The equation of state of the infinite-U Hubbard model on the chain

Spin-½ electrons move on an infinite one-dimensional lattice, and the operators c are projected so that no site is doubly occupied. The bonds are j–(j+1). Each site has two bonds.

  H = −Σ_bonds t T_ij,

with T_ij = Σ_σ (c†_iσ c_jσ + h.c.) and n_i = n_i↑ + n_i↓. Here t = 1. Let e(n) be the ground-state energy per site at n electrons per site. What do bounds on it prove about the chemical potential, the charge gap at n = 1/2 and phase separation?

Bounds are rounded outwards (lower ones down, upper ones up), the lines' intercepts down and trial values Φ up; a tiny safety margin can shift even round values. Percentages come from the printed numbers.

Lower bounds come from Anderson's argument. In a symmetry-averaged state equivalent terms have equal means, so one cell of H − μ Σ n_i has the same mean as any cluster operator h with the same total coefficient for each type of term. That mean is at least the lowest level of h over all particle numbers. The coefficients are optimized on the sites 0 1 2 3 4, and then on 0 1 2 3 4 5 6 7 8 9, there with T_ij and S_i·S_j allowed on further pairs (S_i the spin at i), in 15 s a point. Upper bounds are from matrix-product states of bond dimension up to 56. The gap between the two is given relative to the energy that the upper bound gains over uncorrelated sites, filled at random. These have energy 0.

At n = 1/2, with sites numbered from 1 as listed, the coefficients on five sites, at μ = 0, round to
  h = −0.33(T_12 + T_45)/2 − 0.67(T_23 + T_34)/2.
With 0, 1, 2, … electrons the lowest levels are about 0.00, −0.50, −0.667, −0.667, −0.50, 0.00. The proved minimum gives e ≥ −0.6667.

The table's other lower bounds, including all those on 10 sites, come from separate certificates that are not shown. Unless stated otherwise, what follows uses the better lower bound in each row. Each certificate holds at every density, as a line of slope μ below e(n).
n | lower bound, 5 sites | lower bound, 10 sites | upper bound | gap | the better bound's line
1/5 | −0.4001 | −0.3805 | −0.3741 | 1.7% | −0.0411 − 1.697n
1/4 | −0.4719 | −0.4560 | −0.4501 | 1.3% | −0.097 − 1.436n
1/3 | −0.5774 | −0.5590 | −0.5513 | 1.4% | −0.2297 − 0.988n
1/2 | −0.6667 | −0.6473 | −0.6366 | 1.7% | −0.6463 − 0.002n
2/3 | −0.5774 | −0.5590 | −0.5513 | 1.4% | −1.217 + 0.987n
3/4 | −0.4719 | −0.4560 | −0.4501 | 1.3% | −1.5323 + 1.435n
4/5 | −0.4001 | −0.3805 | −0.3741 | 1.7% | −1.7317 + 1.689n
Exactly, e(0) = 0.

Since e is convex, its slopes on either side of n lie between those of any chords to a lower and a higher density. The best chords give:
  n = 1/5: μ ≥ (−0.3805 − 0)/0.2 ≥ −1.91 and μ ≤ (−0.4501 + 0.3805)/0.05 ≤ −1.39
  n = 1/4: μ ≥ (−0.4560 + 0.3741)/0.05 ≥ −1.64 and μ ≤ (−0.5513 + 0.4560)/(1/12) ≤ −1.14
  n = 1/3: μ ≥ (−0.5590 + 0.4501)/(1/12) ≥ −1.31 and μ ≤ (−0.6366 + 0.5590)/(1/6) ≤ −0.46
  n = 1/2: μ ≥ (−0.6473 + 0.5513)/(1/6) ≥ −0.58 and μ ≤ (−0.5513 + 0.6473)/(1/6) ≤ 0.58
  n = 2/3: μ ≥ (−0.5590 + 0.6366)/(1/6) ≥ 0.46 and μ ≤ (−0.4501 + 0.5590)/(1/12) ≤ 1.31
  n = 3/4: μ ≥ (−0.4560 + 0.5513)/(1/12) ≥ 1.14 and μ ≤ (−0.3741 + 0.4560)/0.05 ≤ 1.64
  n = 4/5: μ ≥ (−0.3805 + 0.4501)/0.05 ≥ 1.39
The charge gap at n = 1/2, the jump of the slope, is at most 0.58 + 0.58 = 1.16. Chords cannot show that it is positive.

If two densities coexist, e is linear between them. That rules out these pairs, and any that enclose them:
  0 and 1/4: mixed with weights 1/5 and 4/5, they have energy at least −0.3648, but e(1/5) ≤ −0.3741;
  1/5 and 1/3: mixed with weights 5/8 and 3/8, they have energy at least −0.4475, but e(1/4) ≤ −0.4501;
  1/4 and 1/2: mixed with weights 2/3 and 1/3, they have energy at least −0.5198, but e(1/3) ≤ −0.5513;
  1/3 and 2/3: mixed with weights 1/2 and 1/2, they have energy at least −0.5590, but e(1/2) ≤ −0.6366;
  1/2 and 3/4: mixed with weights 1/3 and 2/3, they have energy at least −0.5198, but e(2/3) ≤ −0.5513;
  2/3 and 4/5: mixed with weights 3/8 and 5/8, they have energy at least −0.4475, but e(3/4) ≤ −0.4501.

At a given μ the density minimizes e − μn. A line a + sn and a trial value Φ of e − μn then require a + (s − μ)n ≤ Φ.
  At μ = −1 the state with n = 1/3 reaches −0.2179, so n ≥ (−0.2179 + 0.0970)/(−1.436 + 1) ≥ 0.27 and n ≤ (−0.2179 + 0.6463)/(−0.002 + 1) ≤ 0.43.
  At μ = −0.3 the state with n = 1/2 reaches −0.4866, so n ≥ (−0.4866 + 0.2297)/(−0.988 + 0.3) ≥ 0.37 and n ≤ (−0.4866 + 0.6463)/(−0.002 + 0.3) ≤ 0.54.
  At μ = 0.3 the state with n = 1/2 reaches −0.7866, so n ≥ (−0.7866 + 0.6463)/(−0.002 − 0.3) ≥ 0.46 and n ≤ (−0.7866 + 1.2170)/(0.987 − 0.3) ≤ 0.63.
  At μ = 1 the state with n = 2/3 reaches −1.2179, so n ≥ (−1.2179 + 0.6463)/(−0.002 − 1) ≥ 0.57 and n ≤ (−1.2179 + 1.5323)/(1.435 − 1) ≤ 0.73.